Bounds from closed walks for the Hubbard model on a chain with four-rings and six sites per cell at n = 1

Spin-½ electrons move on an infinite one-dimensional lattice with sites A, B, C, D, E and F in each cell. Each cell's bonds, with the far end's cell offset in brackets, are of four types:
  α: A–B, C–E
  β: B–D, B–F, C–D, C–F
  γ: B–C(1)
  δ: D–F(1), F–D(1)
Coordination numbers are 1 for A and E, and 4 for B, C, D and F.

  H = −Σ_bonds t T_ij + Σ_sites U d_i,

with T_ij = Σ_σ (c†_iσ c_jσ + h.c.), n_i = n_i↑ + n_i↓ and d_i = n_i↑ n_i↓. Here t = 1 and U = 8. There is n = 1 electron per site, and e is the ground-state energy per site. What do closed walks prove about e and ⟨d⟩?

Bounds are rounded outwards (lower ones down, upper ones up). Gaps come from the printed bounds, as does the percentage after “at least”, which is rounded down.

The Langer–Mattis bound. The lattice is bipartite, so averaging over particle–hole conjugation makes every ⟨n_iσ⟩ = ½. Then b_iσ = (2n_i,−σ − 1)c_iσ has {b, b†} = 1 and ⟨{c, b†}⟩ = 0, so c and b obey Pauli's principle as two orbitals would. Since d = (c†b + b†c)/4 + n_σ/2, H is quadratic in them apart from U/4 per site, and a level ε of the hopping matrix gives the block [[ε, 1], [1, 0]] for each spin. Filling the negative levels gives
  e ≥ 2 − avg √(ε² + 4),
where avg is the mean over that matrix's spectrum. The Fermi sea in a staggered magnetic field ±Δ has ⟨d_i⟩ = ¼ − m_i², m_i being its staggered shift of ⟨n_i↑⟩. With |U|m² ≥ 2Δm − Δ²/|U|,
  e ≤ 2 + Δ²/8 − avg √(ε² + Δ²).

At wave number k the levels solve ε⁶ − (9 + 2 cos 2k)ε⁴ + (12 cos k)ε³ + (7 + 2 cos 2k)ε² − (8 cos k)ε − 2 − 2 cos 2k = 0. Let w count the walks of j steps to each site. Then Σw², averaged over the start, is M_2j = avg ε^2j.
  From A (and likewise E), by j:
    1: 1 on B. Σw² = 1.
    2: 1 on A, D, F, C(1). Σw² = 4.
    3: 4 on B; 2 on C, D(1), F(1); 1 on D(−1), F(−1), E(1). Σw² = 31.
    4: 9 on D, F, C(1); 4 on B(−1), A, B(1); 2 on C(−1), E, D(2), F(2); 1 on D(−2), F(−2). Σw² = 309.
    5: 31 on B; 24 on C, D(1), F(1); 16 on D(−1), F(−1); 9 on E(1); 8 on C(2); 4 on B(−2), A(−1), A(1), B(2); 2 on C(−2), E(−1), D(3), F(3); 1 on D(−3), F(−3). Σw² = 3428.
    6: 95 on D, F; 88 on C(1); 60 on B(−1), B(1); 38 on 3 sites; 31 on A; 24 on E; 23 on D(−2), F(−2); 8 on E(2), C(3); 4 on 4 sites; 2 on 4 sites; 1 on D(−4), F(−4). Σw² = 40131.
  From B (and likewise C), by j:
    1: 1 on A, D, F, C(1). Σw² = 4.
    2: 4 on B; 2 on C, D(1), F(1); 1 on D(−1), F(−1), E(1). Σw² = 31.
    3: 9 on D, F, C(1); 4 on B(−1), A, B(1); 2 on C(−1), E, D(2), F(2); 1 on D(−2), F(−2). Σw² = 309.
    4: 31 on B; 24 on C, D(1), F(1); 16 on D(−1), F(−1); 9 on E(1); 8 on C(2); 4 on B(−2), A(−1), A(1), B(2); 2 on C(−2), E(−1), D(3), F(3); 1 on D(−3), F(−3). Σw² = 3428.
    5: 95 on D, F; 88 on C(1); 60 on B(−1), B(1); 38 on 3 sites; 31 on A; 24 on E; 23 on D(−2), F(−2); 8 on E(2), C(3); 4 on 4 sites; 2 on 4 sites; 1 on D(−4), F(−4). Σw² = 40131.
  From D (and likewise F), by j:
    1: 1 on F(−1), B, C, F(1). Σw² = 4.
    2: 4 on D; 2 on B(−1), F, C(1); 1 on D(−2), C(−1), A, E, B(1), D(2). Σw² = 34.
    3: 9 on B, C; 8 on F(−1), F(1); 5 on D(−1), D(1); 2 on B(−2), A(−1), E(1), C(2); 1 on F(−3), C(−2), E(−1), A(1), B(2), F(3). Σw² = 362.
    4: 34 on D; 28 on F; 24 on B(−1), C(1); 16 on C(−1), B(1); 12 on D(−2), D(2); 9 on A, E; 8 on F(−2), F(2); 2 on B(−3), A(−2), E(2), C(3); 1 on D(−4), C(−3), E(−2), A(2), B(3), D(4). Σw² = 4204.
    5: 95 on B, C; 86 on F(−1), F(1); 76 on D(−1), D(1); 38 on B(−2), C(2); 24 on A(−1), E(1); 23 on C(−2), B(2); 16 on 4 sites; 11 on D(−3), D(3); 2 on 4 sites; 1 on 6 sites. Σw² = 50780.
Carried on to j = 6, this gives M_2 = (2 × 1 + 2 × 4 + 2 × 4)/6 = 3, M_4 = (2 × 4 + 2 × 31 + 2 × 34)/6 = 23, M_6 = (2 × 31 + 2 × 309 + 2 × 362)/6 = 234, M_8 = (2 × 309 + 2 × 3428 + 2 × 4204)/6 = 2647, M_10 = 94339/3 and M_12 = 383754.

In x = ε², the square root has negative even derivatives and positive odd ones. So Gauss's quadrature overestimates its mean, and Radau's, with an extra node at x = 0, underestimates it.
  One Gauss node, at M_2: e ≥ 2 − √(3 + 4) ≥ −0.6458.
  One Radau node, at M_4/M_2 = 23/3 with weight M_2²/M_4 = 9/23, and Δ = 3.7: 2 + 1.71125 − (14/23) × 3.7 − (9/23)√(23/3 + 13.69) gives e ≤ −0.3492.
More nodes are zeros of the orthogonal polynomials P_(j+1) = εP_j − a_j P_(j−1), with a_j = 3, 14/3, 173/42, 7281/2422, ≈3.3274, ≈3.2364. Numbers marked ≈ are rounded from exact fractions, which the later steps use. An equation with ≈ has rounded coefficients, and the nodes solve the exact one. Each sum is of weight × square root, and its bound is certified from unrounded values.
  Gauss, to M_6: 14x² − 165x + 173 = 0 at 1.16331 and 10.62240; 0.80583 × 2.27229 + 0.19417 × 3.82392 ≈ 2.57357, so e ≥ −0.5736.
  Radau, to M_8, Δ = 3.7: 173x² − 2559x + 6125 = 0 at 3.00329 and 11.78862; 0.39625 × 3.70000 + 0.46867 × 4.08574 + 0.13508 × 5.04764 ≈ 4.06282, so e ≤ −0.3515.
  Gauss, to M_10: 7281x³ − 131927x² + 543315x − 299378 = 0 at 0.64990, 5.12530 and 12.34415; 0.64695 × 2.15636 + 0.24637 × 3.02081 + 0.10668 × 4.04279 ≈ 2.57058, so e ≥ −0.5706.
  Radau, to M_12, Δ = 3.7: x³ − 21.356x² + 122.49x − 155.7 ≈ 0 at 1.77442, 6.94304 and 12.63832; 0.29161 × 3.70000 + 0.47045 × 3.93248 + 0.14784 × 4.54236 + 0.09010 × 5.13111 ≈ 4.06285, so e ≤ −0.3516.
Walks of 16, 24 or 32 steps give −0.5704 ≤ e ≤ −0.3516, in <0.1 s. By Radau's rule the lower formula is at most −0.5703.

Anderson's bound instead spreads one cell of H − μN over equivalent terms of an operator h on the sites A0 B0 D0 F0 C1 D1, numbered from 1, and takes its lowest level over all particle numbers. Sites are named by position, so B1 is site B of cell 1. The best weights, at μ = 4, round to
  h = −2 T_12 − 0.99 T_23 − 2.16 T_24 − 0.85 T_56 − T_25 − 2 T_46 + 16 d_1 + 16.04 d_2 − 0.04 d_5 − 0.12 d_3 + 8.95 d_4 + 7.17 d_6 − 8 n_1 − 8.02 n_2 + 0.02 n_5 + 0.06 n_3 − 4.48 n_4 − 3.58 n_6.
With 0, 1, 2, … electrons the lowest levels are about 0.00, −10.60, −18.60, −24.23, −27.60, −27.700, −27.700, −27.700, −27.60, −24.22, −18.60, −10.60, 0.00. The proved minimum gives e ≥ [−27.7001 + 4 × 6]/6 ≥ −0.6167.
Below, U varies, and the best bounds' gap is relative to |upper bound|.
U | Langer–Mattis | cluster | upper bound | gap
2 | −1.0485 | −1.2444 | −0.9255 | 13%
4 | −0.8269 | −0.9539 | −0.6149 | 34%
8 | −0.5704 | −0.6167 | −0.3516 | 62%
16 | −0.3402 | −0.3443 | −0.1842 | 85%
32 | −0.1823 | −0.1772 | −0.0933 | 90%
The cluster is better at U = 32. At large U the two formulas tend to −6/|U| and −3/|U|.

At U = 8, a matrix-product state of bond dimension 100 improves the upper bound to −0.4136, so at least 28% of the gap between the two 32-step bounds lies on the upper side. Thus −0.5704 ≤ e ≤ −0.4136. The lower bound comes from walks of 32 steps, by a separate certificate that is not shown. Since e is concave in U with slope ⟨d⟩, the chord to U = 32 gives ⟨d⟩ ≥ (−0.1772 + 0.4136)/24 ≥ 0.009, and that to U = 4 gives ⟨d⟩ ≤ (−0.4136 + 0.8269)/4 ≤ 0.104. Uncertified, the lower formula's slope is 0.046, and the best trial state has 0.044.